Local energies for two bosons and an impurity on a star with four arms

The bonds ⟨ij⟩ are 1–2, 1–3, 1–4, 1–5. Two bosons hop with amplitude −t and an impurity with −t′. Two bosons on one site have energy U, and each boson on the impurity's site adds V. Enclose the lowest eigenvalue E₀ for
  (a) t = 3; t′ = 4; U = −2; V = −2
  (b) t = 2; t′ = 3; U = −8; V = 3

Bounds are rounded outwards (lower ones down, upper ones up). Percentages come from the rounded numbers as printed.

(a) Let ψ depend on the particles' sites, in the order named. No off-diagonal element is positive, so by Perron–Frobenius some ground state is nonnegative and has every symmetry. Up to the site permutations (2 3 4 5) and (2 3), and exchanging the bosons, the amplitudes (with their weights) are ψ₁ on [1,1,1] (1), ψ₂ on [1,1,2] (4), ψ₃ on [1,2,1] (8), ψ₄ on [1,2,2] (8), ψ₅ on [1,2,3] (24), ψ₆ on [2,2,1] (4), ψ₇ on [2,2,2] (4), ψ₈ on [2,2,3] (12), ψ₉ on [2,3,1] (12), ψ₁₀ on [2,3,2] (24), ψ₁₁ on [2,3,4] (24). The weight w counts the configurations that share an amplitude. H is symmetric for the squared norm Σ wψ², and ⟨H⟩ = Σ wψ(Hψ)/Σ wψ². On the amplitudes, H acts as
  (Hψ)₁ = −6ψ₁ − 16ψ₂ − 24ψ₃
  (Hψ)₂ = −4ψ₁ − 2ψ₂ − 6ψ₄ − 18ψ₅
  (Hψ)₃ = −3ψ₁ − 2ψ₃ − 4ψ₄ − 12ψ₅ − 3ψ₆ − 9ψ₉
  (Hψ)₄ = −3ψ₂ − 4ψ₃ − 2ψ₄ − 3ψ₇ − 9ψ₁₀
  (Hψ)₅ = −3ψ₂ − 4ψ₃ − 3ψ₈ − 3ψ₁₀ − 6ψ₁₁
  (Hψ)₆ = −6ψ₃ − 2ψ₆ − 4ψ₇ − 12ψ₈
  (Hψ)₇ = −6ψ₄ − 4ψ₆ − 6ψ₇
  (Hψ)₈ = −6ψ₅ − 4ψ₆ − 2ψ₈
  (Hψ)₉ = −6ψ₃ − 8ψ₁₀ − 8ψ₁₁
  (Hψ)₁₀ = −3ψ₄ − 3ψ₅ − 4ψ₉ − 2ψ₁₀
  (Hψ)₁₁ = −6ψ₅ − 4ψ₉
The row sums are −46, −30, −33, −21, −19, −24, −16, −12, −22, −12, −10, so E₀ ≥ −46 (Gershgorin).

For any positive ψ, the lowest level is a weighted average of the entry-by-entry ratios Hψ/ψ, as the overlap of ψ with that nonnegative ground state shows. So the least ratio is a lower bound (Barta), while ⟨H⟩ is an upper bound. ψ = (6, 3, 3, 2, 2, 2, 1, 1, 2, 1, 1) gives Hψ = (−156, −78, −80, −37, −33, −38, −26, −22, −34, −22, −20), with ratios of about −26, −26, −26.67, −18.5, −16.5, −19, −26, −22, −17, −22, −20. The least gives E₀ ≥ −80/3 ≥ −26.6667, and ⟨H⟩ = (−936 − 936 − 1920 − 592 − 1584 − 304 − 104 − 264 − 816 − 528 − 480)/(36 + 36 + 72 + 32 + 96 + 16 + 4 + 12 + 48 + 24 + 24) = −21.16.

ψ = (19, 8, 8, 4, 4, 4, 3, 2, 4, 2, 2) gives Hψ = (−434, −188, −185, −91, −80, −92, −58, −44, −80, −44, −40), with ratios of about −22.84, −23.5, −23.125, −22.75, −20, −23, −19.33, −22, −20, −22, −20. The least gives E₀ ≥ −47/2 = −23.5, and ⟨H⟩ = (−8246 − 6016 − 11840 − 2912 − 7680 − 1472 − 696 − 1056 − 3840 − 2112 − 1920)/(361 + 256 + 512 + 128 + 384 + 64 + 36 + 48 + 192 + 96 + 96) ≤ −21.9926.

Hence −23.5 ≤ E₀ ≤ −21.9926, a gap of 9.4% of the trial energy's depth below the best unsymmetrized configuration (at −6). Numerically (uncertified) E₀ ≈ −22.1124, so the lower bound has 92% of the slack.

(b) Now
  (Hψ)₁ = −2ψ₁ − 12ψ₂ − 16ψ₃
  (Hψ)₂ = −3ψ₁ − 8ψ₂ − 4ψ₄ − 12ψ₅
  (Hψ)₃ = −2ψ₁ + 3ψ₃ − 3ψ₄ − 9ψ₅ − 2ψ₆ − 6ψ₉
  (Hψ)₄ = −2ψ₂ − 3ψ₃ + 3ψ₄ − 2ψ₇ − 6ψ₁₀
  (Hψ)₅ = −2ψ₂ − 3ψ₃ − 2ψ₈ − 2ψ₁₀ − 4ψ₁₁
  (Hψ)₆ = −4ψ₃ − 8ψ₆ − 3ψ₇ − 9ψ₈
  (Hψ)₇ = −4ψ₄ − 3ψ₆ − 2ψ₇
  (Hψ)₈ = −4ψ₅ − 3ψ₆ − 8ψ₈
  (Hψ)₉ = −4ψ₃ − 6ψ₁₀ − 6ψ₁₁
  (Hψ)₁₀ = −2ψ₄ − 2ψ₅ − 3ψ₉ + 3ψ₁₀
  (Hψ)₁₁ = −4ψ₅ − 3ψ₉
The row sums are −30, −27, −19, −10, −13, −24, −9, −15, −16, −4, −7, so E₀ ≥ −30.

ψ = (4, 3, 2, 1, 1, 2, 1, 1, 1, 1, 1) gives Hψ = (−76, −52, −24, −17, −20, −36, −12, −18, −20, −4, −7), with ratios of about −19, −17.33, −12, −17, −20, −18, −12, −18, −20, −4, −7. The least gives E₀ ≥ −20, and ⟨H⟩ = (−304 − 624 − 384 − 136 − 480 − 288 − 48 − 216 − 240 − 96 − 168)/(16 + 36 + 32 + 8 + 24 + 16 + 4 + 12 + 12 + 24 + 24) = −373/26 ≤ −14.3461.

ψ = (17, 13, 6, 4, 4, 9, 3, 5, 3, 2, 2) gives Hψ = (−286, −219, −100, −50, −66, −150, −49, −83, −48, −19, −25), with ratios of about −16.82, −16.85, −16.67, −12.5, −16.5, −16.67, −16.33, −16.6, −16, −9.5, −12.5. The least gives E₀ ≥ −219/13 ≥ −16.8462, and ⟨H⟩ = (−4862 − 11388 − 4800 − 1600 − 6336 − 5400 − 588 − 4980 − 1728 − 912 − 1200)/(289 + 676 + 288 + 128 + 384 + 324 + 36 + 300 + 108 + 96 + 96) ≤ −16.0711.

Hence −16.8462 ≤ E₀ ≤ −16.0711, a gap of 9.6% of the trial energy's depth below the best unsymmetrized configuration (at −8). Numerically E₀ ≈ −16.2858, so the lower bound has 72% of the slack.